The order of the levels of a Coulomb potential with an exponential well

In the continuum in three dimensions, H = −½∇² + V(r) in atomic units, with V(r) = −1/r − 0.5e^(−0.25r). A level's label starts with its number of radial nodes plus ℓ + 1. In what order do the lowest levels come, and how short a proof does each step have?

Bounds are rounded outwards (lower ones down, upper ones up), and each staircase's heights away from the curve that it bounds, sometimes with an extra margin. Gaps between levels come from the printed numbers.

At a fixed energy ε, w = √r times the radial function obeys w″ = Qw in the variable ln r, with Q = (ℓ + ½)² + 2r²(V − ε). By Sturm's theorem its zeros count the sector's levels below ε, and raising Q can only remove zeros. So a staircase above Q can prove that one level is below ε, and a staircase below Q that the next is above. The table lists consecutive levels from a validated integration, with the running number of states, not counting spin. It then gives the gap to the next level, between the middles of their intervals and relative to the lower one's binding energy, a separating ε, and the fewest steps found for the two staircases, with at most 60 each and round radii.

level | E between | states | gap | ε | steps
1s | −0.8581 and −0.8580 | 1 | 62% | −0.41 | 4 + 3
2p | −0.3270 and −0.3269 | 4 | 11% | −0.31 | 25 + 41
2s | −0.2900 and −0.2899 | 5 | 47% | −0.19 | 8 + 3
3d | −0.1536 and −0.1535 | 10 | 14% | −0.143 | 19 + 31
3p | −0.1327 and −0.1326 | 13 | 12% | – | none found
3s | −0.1171 and −0.1170 | 14 | 43% | −0.08 | 13 + 5
4f | −0.06721 and −0.06720 | 21 | 6.8% | – | none found
4d | −0.06267 and −0.06266 | 26 | 9.3% | – | none found
4p | −0.05684 and −0.05683 | 29 | – | – | –

Three of these pairs of staircases are written out below. On a step of height ±k², let a be k times its length in ln r. Then y = w′/w becomes k(y + k tanh a)/(k + y tanh a) for +k², and k(y − k tan a)/(k + y tan a) for −k². A finite first step starts w at y = k, and the last step adds a zero if it's entered with y < −k. A wall is an infinitely high step, which starts w at zero or ends the count. Each row gives the radius where a step ends, its height (proved in interval arithmetic), a, the new y and the zeros so far. The proof itself uses unrounded a and y.

For 1s < −0.41, Q = 0.25 − 2r + 0.82r² − r²e^(−0.25r), and a staircase above Q must give at least one zero:
r | height | a | y | zeros
0.78 | 0.26 | – | 0.5099 | 0
3.7 | −1.31 | 1.782 | −5.421 | 0
6.5 | 13.58 | 2.076 | 4.347 | 1
∞ | wall | – | – | 1

For 2p > −0.41, Q = 2.25 − 2r + 0.82r² − r²e^(−0.25r), and a staircase below Q must give no zeros:
r | height | a | y | zeros
0.96 | 0.36 | – | 0.6000 | 0
4.7 | −0.991 | 1.581 | −1.691 | 0
∞ | 4.141 | – | k ≈ 2.035 | 0

For 2s < −0.19, Q = 0.25 − 2r + 0.38r² − r²e^(−0.25r), and a staircase above Q must give at least two zeros:
r | height | a | y | zeros
0.27 | 0.26 | – | 0.5099 | 0
0.6 | −0.33 | 0.4587 | 0.1573 | 0
0.98 | −1.12 | 0.5192 | −0.4125 | 0
3 | −2.09 | 1.617 | 4.296 | 1
5.7 | −6.58 | 1.646 | −1.808 | 1
7.4 | −2.35 | 0.4001 | −4.901 | 1
11 | 16.5 | 1.610 | 10.10 | 2
∞ | wall | – | – | 2

For 3d > −0.19, Q = 6.25 − 2r + 0.38r² − r²e^(−0.25r), and a staircase below Q must give no zeros:
r | height | a | y | zeros
2.2 | 0.89 | – | 0.9434 | 0
7.8 | −1.64 | 1.621 | −1.934 | 0
∞ | 5.11 | – | k ≈ 2.261 | 0

For 3s < −0.08, Q = 0.25 − 2r + 0.16r² − r²e^(−0.25r), and a staircase above Q must give at least three zeros:
r | height | a | y | zeros
0.21 | 0.3 | – | 0.5477 | 0
0.46 | −0.2 | 0.3507 | 0.2653 | 0
0.71 | −0.8 | 0.3882 | −0.08963 | 0
1.05 | −1.5 | 0.4792 | −0.7547 | 0
2.65 | −2.5 | 1.464 | 4.494 | 1
3.6 | −7.5 | 0.8390 | 0.5109 | 1
4.6 | −10.1 | 0.7790 | −2.267 | 1
9.9 | −12.1 | 2.666 | −0.3567 | 2
11.5 | −9 | 0.4494 | −1.914 | 2
13.5 | −3.8 | 0.3126 | −3.725 | 2
16 | 4.6 | 0.3644 | −7.560 | 2
24 | 43 | 2.659 | 7.530 | 3
∞ | wall | – | – | 3

For 4f > −0.08, Q = 12.25 − 2r + 0.16r² − r²e^(−0.25r), and a staircase below Q must give no zeros:
r | height | a | y | zeros
3.4 | 2.35 | – | 1.533 | 0
4.7 | −0.44 | 0.2148 | 0.9230 | 0
11.5 | −2.43 | 1.395 | −1.812 | 0
17.5 | 2.94 | 0.7199 | −2.165 | 0
∞ | 22.39 | – | k ≈ 4.732 | 0